Ground-state bootstrap of a double well coupled to three harmonic modes

On the whole of ℝ⁴, with ħ = 1, H = ½(p_x² + p_y² + p_z² + p_w²) + V and
  V = 0.5(x² − 1)² + 0.25(y − x)² + 0.25(z − x²/4)² + (w − z)².
Bound the ground energy E₀ on both sides.

Bounds, including derived ones, are rounded outwards (lower ones down, upper ones up). Widths and growth factors come from the printed numbers, and keep two significant digits.

Expanded, V = 0.515625x⁴ − 0.125x²z − 0.75x² − 0.5xy + 0.25y² + 1.25z² − 2zw + w² + 0.5. The ground state is invariant under (x, y) → (−x, −y). The partial derivatives of V are
  V_x = 2.0625x³ − 0.25xz − 1.5x − 0.5y
  V_y = −0.5x + 0.5y
  V_z = −0.125x² + 2.5z − 2w
  V_w = −2z + 2w
Stationarity, ⟨[H, O]⟩ = 0, gives
  O = xp_x: ⟨p_x²⟩ = (33⟨x⁴⟩ − 4⟨x²z⟩ − 24⟨x²⟩ − 8⟨xy⟩)/16
  O = yp_y: ⟨p_y²⟩ = −0.5⟨xy⟩ + 0.5⟨y²⟩
  O = zp_z: ⟨p_z²⟩ = −0.125⟨x²z⟩ + 2.5⟨z²⟩ − 2⟨zw⟩
  O = wp_w: ⟨p_w²⟩ = −2⟨zw⟩ + 2⟨w²⟩
  O = p_z: −0.125⟨x²⟩ + 2.5⟨z⟩ − 2⟨w⟩ = 0
  O = p_w: −2⟨z⟩ + 2⟨w⟩ = 0
So E₀ = ⟨ε⟩, with ε = 1.546875x⁴ − 0.3125x²z − 1.5x² − xy + 0.5y² + 2.5z² − 4zw + 2w² + 0.5.

Every state has ⟨O†O⟩ ≥ 0, and the ground state also has ⟨O†[H, O]⟩ ≥ 0, as O cannot lower its energy. For O = ∂_x + W, with a polynomial W, these are ⟨P⟩ ≥ 0 and ⟨N⟩ ≥ 0, where
  P = xV_x + W² − W_x, N = ½V_xx − 2WV_x + 0.5|∇W|², and likewise in the other variables.

From below:
  O = ∂_x + 0.68x − 0.36y: P₁ = 2.0625x⁴ − 0.25x²z − 1.0376x² − 0.9896xy + 0.1296y² − 0.68
  O = ∂_y − 0.36x + 0.56y: P₂ = 0.1296x² − 0.9032xy + 0.8136y² − 0.56
  O = ∂_z + 1.3z − 0.75w − 0.14x²: P₃ = 0.0196x⁴ − 0.489x²z + 0.21x²w + 4.19z² − 3.95zw + 0.5625w² − 1.3
  O = ∂_w − 0.75z + 1.1w − 0.09x²: P₄ = 0.0081x⁴ + 0.135x²z − 0.198x²w + 0.5625z² − 3.65zw + 3.21w² − 1.1
  ε − 0.5P₁ − 0.5P₂ − 0.5P₃ − 0.5P₄ = 0.501775x⁴ − 0.0105x²z − 0.006x²w − 1.046x² − 0.0536xy + 0.0284y² + 0.12375z² − 0.2zw + 0.11375w² + 2.32
This equals 1.73 + Σ vᵀGv, where the positive pivots of G's Gaussian elimination show that it is a sum of squares:
  v = (w, z, x², 1), G = [0.11375, −0.1, −0.003, 0; −0.1, 0.12375, −0.00525, 0; −0.003, −0.00525, 0.501775, −0.538; 0, 0, −0.538, 0.59], pivots ≈ 0.11, 0.036, 0.50, 0.011
  v = (y, x), G = [0.0284, −0.0268; −0.0268, 0.03], pivots ≈ 0.028, 0.0047
Hence E₀ ≥ 1.73.

Give weight 1 to x and weight 2 to y, z, w and each momentum. Both conditions, for all O up to a total weight, and stationarity, for products of two such O, form a semidefinite program in the moments. Its least and greatest ⟨H⟩ bound E₀, and its duals are checked exactly. The width between the bounds is relative to the zero-point energy, E₀ − min V ≈ 2.28.

constraints | free moments | lower | upper | width | seconds
⟨V⟩ with position moments only | 11 | 0 | none | — | 0.02
weight 2, without ⟨O†[H, O]⟩ ≥ 0 | 8 | 1.84 | none | — | 0.03
weight 2 (10 operators) | 8 | 1.84 | 2.45 | 0.27 | 0.05
weight 3 (18 operators) | 24 | 2.265 | 2.39 | 0.055 | 0.1
weight 4 (54 operators) | 66 | 2.2803298 | 2.280353 | 1.0×10⁻⁵ | 2
weight 5 (90 operators) | 176 | 2.28033342 | 2.28033358 | 7.0×10⁻⁸ | 23

Trial states give E₀ ≤ 2.57 (Hartree product) and E₀ ≤ 2.2803347 (20 oscillator states a variable). The bootstrap's upper bound passes the first at weight 2.

With constraints left out at weight 4, each bound's distance from the opposite end of the best interval, [2.28033342, 2.28033358], grows by the factor in brackets:

restriction | lower | upper
no product of two momenta | 2.27970 (×170) | 2.2827 (×120)
no O above weight 2 mixes variables | 2.2771 (×860) | 2.336 (×2800)
⟨O†[H, O]⟩ ≥ 0 only to weight 3, stationarity kept | 2.2749 (×1400) | 2.380 (×5100)
no O of weight 4 acts on x | 2.267 (×3500) | 2.379 (×5000)
no O of weight 4 acts on z | 2.28018 (×41) | 2.28089 (×28)

The same constraints bound other means. The further columns are uncertified.

mean of | certified at weight 4 | a loose optimum at weight 2, without ⟨O†[H, O]⟩ ≥ 0 | Hartree product state
z | [0.14380, 0.14382] | 0.27 | 0.13
w | [0.14380, 0.14382] | 0.27 | 0.13
x² | [0.57521, 0.57526] | 1.08 | 0.51
y² | [0.91690, 0.91696] | 1.29 | 0.71
z² | [0.61212, 0.61213] | 0.66 | 0.33
w² | [0.70980, 0.70981] | 0.76 | 0.37
xy | [0.27753, 0.27759] | 0.69 | 0 within 10⁻⁴
zw | [0.41578, 0.41580] | 0.46 | 0.016
y²w² | [0.65416, 0.65420] | not fixed | 0.26

The covariance of x and y is in [0.27753, 0.27759], so they are correlated. The variance of y is at least 0.916, so the dipole sum rule makes its polarizability at least 4 × 0.916² ≥ 3.356. The harmonic approximation min V + ½Σω, with min V ≈ 0 and ω ≈ 0.48, 0.66, 2.05, 2.18, gives 2.685, which is provably too high.